24 electrons with spin and two valleys in a two-dimensional parabolic dot

N = 24 electrons with spin and two valleys have H = Σ½(pᵢ² + rᵢ²) + ΣV(rᵢⱼ) on ℝ², in oscillator units, with V = 2/r for each of 276 pair distances r. E is the ground-state energy.

Bounds are rounded outwards (lower ones down, upper ones up), and the constants in the tangent and Onsager bounds in the safe direction. Gaps come from the printed numbers.

Filling shells gives 4 × 1 + 8 × 2 + 12 × 3 = 56 for V = 0, of which 55 is internal. Keeping fractions x of the internal kinetic energy and y of the trap leaves 55√(xy).

Tangent: convexity in r² gives 1/r ≥ 3/(2 × 3.8) − r²/(2 × 3.8³). Over 276 pairs that uses 24 × 2/3.8³ ≤ 0.87477 of the trap, so E ≥ 1 + 55√0.12523 + 828/3.8, at least 238.35.

Pairs: give them 0.9 of the kinetic energy and 0.99 of the trap, as 1.8p²/24 + 0.99r²/48 + 2/r each. Its levels are certified to be at least 0.8905 if even and 0.8963 if odd, and the Young diagram [4⁶] allows the most even pairs, (276 − 24)/2 = 126. So E ≥ 1 + 55√(0.1 × 0.01) + 126 × 0.8905 + 150 × 0.8963 ≥ 249.38. Giving them everything, as Hall and Post do, yields 249.61, which is better.

Onsager: centre a countercharge 24 on the centre of mass, ρ = 0, with surface density ∝ √(5² − ρ²). In the plane its potential is at least 18π(1 − ρ²/50)/5, and its self-energy is 172.8π/5. Spreading each electron on a sphere of radius 5/√72 costs at most √72/5. As field energy is positive, ΣV + 0.90478 × ½Σρᵢ² ≥ 2 × (162.860 − 40.730) up to rounding, so E ≥ 1 + 55√0.09522 + 244.260, at least 262.23.

From above, take the closed-shell determinant at internal frequency Ω. By relative quanta q, with 1/r in units of √(πΩ/2):
q | pairs | ⟨1/r⟩ | product
0 | 261/4 | 1 | 65.250
1 | 105 | 1/2 | 52.500
2 | 99/2 | 1/2 | 24.750
3 | 45 | 3/8 | 16.875
4 | 45/4 | 3/8 | 4.219
The sum is 163.594, so the energy is 1 + 27.5(Ω + 1/Ω) + 410.069√Ω, and Ω = 0.25 gives E ≤ 322.91.

Relative to the shift 322.91 − 56, the gaps are 32% for the tangent, 27% for pairs and 23% for Onsager, so 262.23 ≤ E ≤ 322.91.

For other N:
N | free | tangent point | tangent bound | radius | Onsager | Ω | upper
12 | 20 | 3.05 | 73.37 | 4.05 | 73.30 | 0.28 | 99.27
23 | 53 | 3.75 | 221.98 | 4.95 | 242.93 | 0.25 | 300.62
25 | 60 | 3.85 | 255.52 | 5.05 | 282.41 | 0.25 | 346.31
48 | 160 | 4.75 | 764.75 | 6.25 | 902.09 | 0.23 | 1042.33